7 repelling beads joined by 9 springs

Classical beads a to g move in a plane. Each of the springs ab, ae, bc, bf, cd, cf, cg, de, df has the energy r²/2, and each of the 21 pairs of beads adds −ln r, r being their distance. Springs can cross. Enclose the lowest energy E₀.

Bounds are rounded outwards (lower ones down, upper ones up), the best c down, and energies in other dimensions up. Unless stated otherwise, gaps come from the printed bounds, and shares of the gap are rounded so that they add up.

For any w > 0, −ln r ≥ m(w) − wr²/2 with m = (1 + ln w)/2, and equality at w = 1/r². Giving each pair a weight w leaves Σ m(w) plus a quadratic form in the positions, with the matrix Ω = L − L(w), where L is the springs' graph Laplacian and L(w) that of the weights. So Ω ⪰ 0 proves E₀ ≥ Σ m(w).

Equal weights. The degrees are 2, 3, 4, 3, 2, 3, 1, and det(λ − L) = λ(λ − 2)(λ − 4)(λ² − 6λ + 4)(λ² − 6λ + 7). Its lowest nonzero root, 0.7639, must cover the eigenvalue 7w of L(w), so w = 0.1091 (rounded down) and E₀ ≥ −12.77.

Paths. There are 9, 10, 2 pairs at graph distances D = 1, 2, 3. Try w = c/D². By Cauchy–Schwarz a pair's r² is at most D times the sum of r² along a shortest path, so it loads each spring there by c/D, shared equally among such paths. The loads, divided by c, are
cg: 1 + 3/2 + 2/3 = 3.1667
ab de: 1 + 3/2 + 1/3 = 2.8333
bc cd: 1 + (5/2)/2 + 1/3 = 2.5833
ae: 1 + 2/2 = 2
bf df: 1 + (3/2)/2 = 1.75
cf: 1 + 1/2 = 1.5
Loads up to 1 keep Ω ⪰ 0, so c ≈ 0.3158. The unrounded c gives m ≈ −0.0763, −0.7695, −1.1750 and E₀ ≥ −10.74. Testing Ω directly allows c = 0.3959, for −8.36.

Free weights. E is convex in the Gram matrix of the beads, so its minimum in 6 dimensions is easy to find, and its unrounded distances give the best w, here rounded down.
pairs | D | r | w | m | r in 2D
ab de | 1 | 1.759 | 0.323 | −0.065051 | 1.76
ae | 1 | 1.343 | 0.554 | 0.204705 | 1.36
bc cd | 1 | 1.682 | 0.353 | −0.020644 | 1.77
bf df | 1 | 1.201 | 0.693 | 0.316637 | 1.10
cf | 1 | 1.021 | 0.959 | 0.479068 | 0.90
cg | 1 | 1.851 | 0.291 | −0.117216 | 1.84
ac ce | 2 | 3.247 | 0.0948 | −0.677993 | 3.35
ad be | 2 | 2.322 | 0.185 | −0.343700 | 2.36
af ef | 2 | 2.597 | 0.148 | −0.455272 | 2.47
bd | 2 | 1.712 | 0.34 | −0.039405 | 1.80
bg dg | 2 | 3.406 | 0.0862 | −0.725543 | 3.49
fg | 2 | 2.780 | 0.129 | −0.523971 | 2.75
ag eg | 3 | 5.050 | 0.0392 | −1.119539 | 5.17
Ω has the diagonal 0.656, 1.02, 1.854, 1.02, 0.656, 0.23, 0.329, and exact elimination finds only the positive pivots 0.656, 0.321, 0.902, 0.03, 0.001, 0.0009. So E₀ ≥ −6.180. Weights of 14 digits (<0.01 s) give −6.166, and with the best of 150 descents in 2D,
−6.166 ≤ E₀ ≤ −6.115.

Relative to the spring energy, which the virial theorem fixes at 10.5, the gap is 63% with equal weights, 44% with paths, 21% with the best c and 0.49% with free weights. The relaxed optimum spans 3 dimensions (numerically), with Σx² = 18.7, 2.37, 0.546 along its principal axes. The trial has Σx² = 19.6, 2.55. Of the gap, from unrounded values, 5.3% is the quadratic form Ω, and the tangents lose 94.7%, led by the rows of bf (30.8%), cf (27.2%) and bc (12.0%). The best energies found in 1D (−4.464) and in 3D (−6.165) obey the same bound.